Weighted Anderson clusters for a spin-1 Heisenberg strip with four sites, one square and one pendant spin per cell

Each cell n ∈ ℤ has spins aₙ, bₙ, cₙ and dₙ of length 1 (ħ = 1), and

H = Σₙ [aₙ·bₙ + aₙ·cₙ + aₙ·dₙ + cₙ·aₙ₊₁ + dₙ·aₙ₊₁].

Bound the ground-state energy per cell, e, by sharing each coupling among its copies in a finite cluster, equally and then optimally.

Gaps and percentage ranges come from the printed, rounded bounds, and the ranges are rounded outwards (lower ends down, upper ends up).

If the translates of K add up to H, then e is at least K's lowest level. All bounds are verified and rounded outwards. On the consecutive sites a₁, b₁, c₁, d₁, a₂ (written a₁…a₂), equal shares give

K = a₁·b₁ + a₁·c₁ + a₁·d₁ + c₁·a₂ + d₁·a₂.

The lowest sectors of K begin at −5.732 for total spin 0 (6 multiplets), −6.871 for 1 (15), −5.378 for 2 (15) and −2.939 for 3 (10). So e ≥ −6.871.

On d₁…a₃, equal shares give

K = a₂·b₂ + a₂·c₂ + a₂·d₂ + c₂·a₃ + (1/2) (d₁·a₂ + d₂·a₃).

The lowest sectors of K begin at −5.683 for total spin 0 (15 multiplets), −6.035 for 1 (36), −6.557 for 2 (40) and −5.328 for 3 (29). So e ≥ −6.557.

The lowest multiplet has ⟨d₁·a₂⟩ = −0.99 and ⟨d₂·a₃⟩ = −1.29. To first order, moving part of a positive coupling to a copy with a higher mean raises the level. Optimizing and rounding gives

K = a₂·b₂ + a₂·c₂ + a₂·d₂ + c₂·a₃ + 0.75 d₁·a₂ + 0.25 d₂·a₃.

The lowest sectors of K begin at −5.136 for total spin 0, −5.759 for 1, −6.524 for 2 and −5.505 for 3. So e ≥ −6.524.

Matrix-product states of bond dimension χ give e ≤ −5.684 (χ = 2), −5.908 (χ = 4) and −5.917 (χ = 8 to 48). For 8 of the 12 clusters tried, picked by their results, the table has the lower bound with equal shares, that level's total spin, and the bound with optimized shares. A gap is the distance to −5.917 as a fraction of |e| ≈ 5.917.

cluster | spins | states | equal shares | total spin | gap | optimized | gap | time
a₁…a₂ | 5 | 243 | −6.871 | 1 | 16% | −6.871 | 16% | 0.02 s
c₁…d₂ | 6 | 729 | −6 | 4 | 1.4% | −6 | 1.4% | 0.02 s
a₁…c₂ | 7 | 2187 | −6.417 | 3 | 8.5% | −6.399 | 8.1% | 0.08 s
b₁…d₂ | 7 | 2187 | −6.00001 | degenerate | 1.4% | −6.00001 | 1.4% | 0.01 s
c₁…a₃ | 7 | 2187 | −6.219 | 3 | 5.1% | −6.00001 | 1.4% | 0.07 s
d₁…b₃ | 7 | 2187 | −6.417 | 3 | 8.5% | −6.399 | 8.1% | 0.09 s
a₁…d₂ | 8 | 6561 | −6.181 | 4 | 4.5% | −5.998 | 1.4% | 0.2 s
a₁…a₃ | 9 | 19683 | −6.335 | 3 | 7.1% | −5.998 | 1.4% | 2 s

So −5.998 ≤ e ≤ −5.917. The lower bound comes from the row a₁…a₃, whose shares are listed below. The cluster a₁…c₂, which cuts c₀·a₁, d₀·a₁ on the left and a₂·d₂, c₂·a₃ on the right, leaves an optimized gap of 0.482, which is 5.8 times the 0.08301 of b₁…d₂, which cuts a₁·b₁, a₁·c₁, a₁·d₁ on the left and c₂·a₃, d₂·a₃ on the right. On c₁…a₃ optimizing gains 0.21899. With the rest kept equal, reweighting cₙ·aₙ₊₁ alone recovers 33% of the unrounded gain; dₙ·aₙ₊₁ alone, 33% (separate gains need not add up).

On a₁…a₃, the rounded shares below, listed from left to right, prove e ≥ −5.998. At the optimum, some state of the lowest level gives all copies of a term one mean. The means are uncertified.

term | copies' means at equal shares | new shares | common mean at the optimum | trial state
aₙ·bₙ | −1.38, −1.21 | 0.02, 0.98 | −1.203 | −1.228
aₙ·cₙ | −1.29, −1.14 | 0.05, 0.95 | −1.193 | −1.172
aₙ·dₙ | −1.29, −1.14 | 0.05, 0.95 | −1.193 | −1.172
cₙ·aₙ₊₁ | −1.15, −1.46 | 0.99, 0.01 | −1.204 | −1.172
dₙ·aₙ₊₁ | −1.15, −1.46 | 0.99, 0.01 | −1.204 | −1.172

The classical energy is −5, so fluctuations deepen it by 18.3 to 20.0%. Linear spin-wave theory gives −5.9037, above [−5.998, −5.917].

With coupling J on dₙ·aₙ₊₁, the cluster d₁…a₃ has these rounded best shares. The upper bounds use χ ≤ 16.

J | equal-share bound | shares of dₙ·aₙ₊₁ | e ≥ | e ≤
0.25 | −5.799 | 0.25, 0 | −5.767 | −5.133
0.5 | −6.028 | 0.5, 0 | −5.997 | −5.371
1.5 | −7.160 | 1, 0.5 | −7.127 | −6.536
2 | −7.818 | 1.25, 0.75 | −7.786 | −7.210